Sums of squares for the Kitaev chain in a field

Each cell n ∈ ℤ has two spins ½, with Pauli matrices (Xₙ, Yₙ, Zₙ) and (X′ₙ, Y′ₙ, Z′ₙ), and

H = Σₙ [−XₙX′ₙ − Y′ₙYₙ₊₁ − 1.5 (Zₙ + Z′ₙ)].

Bound the ground-state energy per cell, e, by writing H as a constant plus squares.

Bounds are rounded outwards (lower ones down, upper ones up), but values after ≈ are rounded to the nearest. Gaps come from the printed numbers.

Term by term, e ≥ −5. Anticommuting terms do better: (−X₁X′₁ − Y′₁Y₂ − 1.5Z′₁)² = 4.25, which leaves −1.5Z₁, so e ≥ −1.5 − √4.25 ≥ −3.562.

A square A†A has a nonnegative mean, and a Pauli string's lies in [−1, 1]. Write ≃ for equality once summed over translates.
A = 10 − 9Z₂ − 3Y′₁Y₂ − 3X₂X′₂ has A†A = 199 − 180Z₂ − 60Y′₁Y₂ − 60X₂X′₂ ≃ 199 − 180Z₁ − 60X₁X′₁ − 60Y′₁Y₂.
B = 10 − 9Z′₁ − 3X₁X′₁ − 3Y′₁Y₂ has B†B = 199 − 180Z′₁ − 60X₁X′₁ − 60Y′₁Y₂.
The summand of H is then ≃ (1/120) A†A + (1/120) B†B − 199/60, so e ≥ −199/60 ≈ −3.3167.

Matrix-product states of bond dimension χ give e ≤ −3.30955 (χ = 2) and −3.309718 (χ = 4 to 32). From its unrounded means, the best has ⟨A†A⟩ = 0.4169 and ⟨B†B⟩ = 0.4169. With their weights these contribute 0.00347 + 0.00347 = 0.00694, which up to rounding is its excess over −199/60. The best product state found has −3.000000, which puts the correlation energy at about 0.309718. Gaps to −3.309718 below are fractions of that.

A semidefinite program finds the best squares built from all strings, of limited length, in a window of sites (ordered 1, 1′, 2, …), with leftover terms of H bounded by their size:

most factors | most sites spanned | window | strings | e ≥ | gap | time
1 | 1 | 4 | 13 | −3.334 | 7.8% | 0.01 s
1 | 1 | 12 | 37 | −3.326 | 5.3% | 0.02 s
2 | 2 | 4 | 40 | −3.31663 | 2.2% | 0.03 s
2 | 2 | 10 | 112 | −3.309746 | 0.0090% | 0.2 s
2 | 3 | 6 | 100 | −3.31004 | 0.10% | 0.1 s
3 | 3 | 4 | 112 | −3.31663 | 2.2% | 0.06 s
3 | 3 | 6 | 208 | −3.31004 | 0.10% | 0.6 s
2 | 3 | 10 | 184 | −3.309722 | 0.0013% | 0.9 s

So −3.309722 ≤ e ≤ −3.309718. The lower bound comes from the row (2, 3, 10), by a separate certificate that is not printed. The row (2, 2, 10) falls from −3.309746 to −3.3109 when the squares may not use Yₙ anywhere, −3.3109 without Y′ₙ, −3.3109 without Xₙ, −3.3109 without X′ₙ, −3.309800 without Y′ₙZₙ₊₁, −3.309800 without Z′ₙYₙ₊₁, −3.309800 without XₙZ′ₙ and −3.309800 without ZₙX′ₙ. Other strings, which it uses no more than these, were not tested.

uncertified mean | best row's optimum | trial state
XₙX′ₙ | 0.290 | 0.289
Y′ₙYₙ₊₁ | 0.290 | 0.289
Zₙ | 0.910 | 0.910
Z′ₙ | 0.910 | 0.910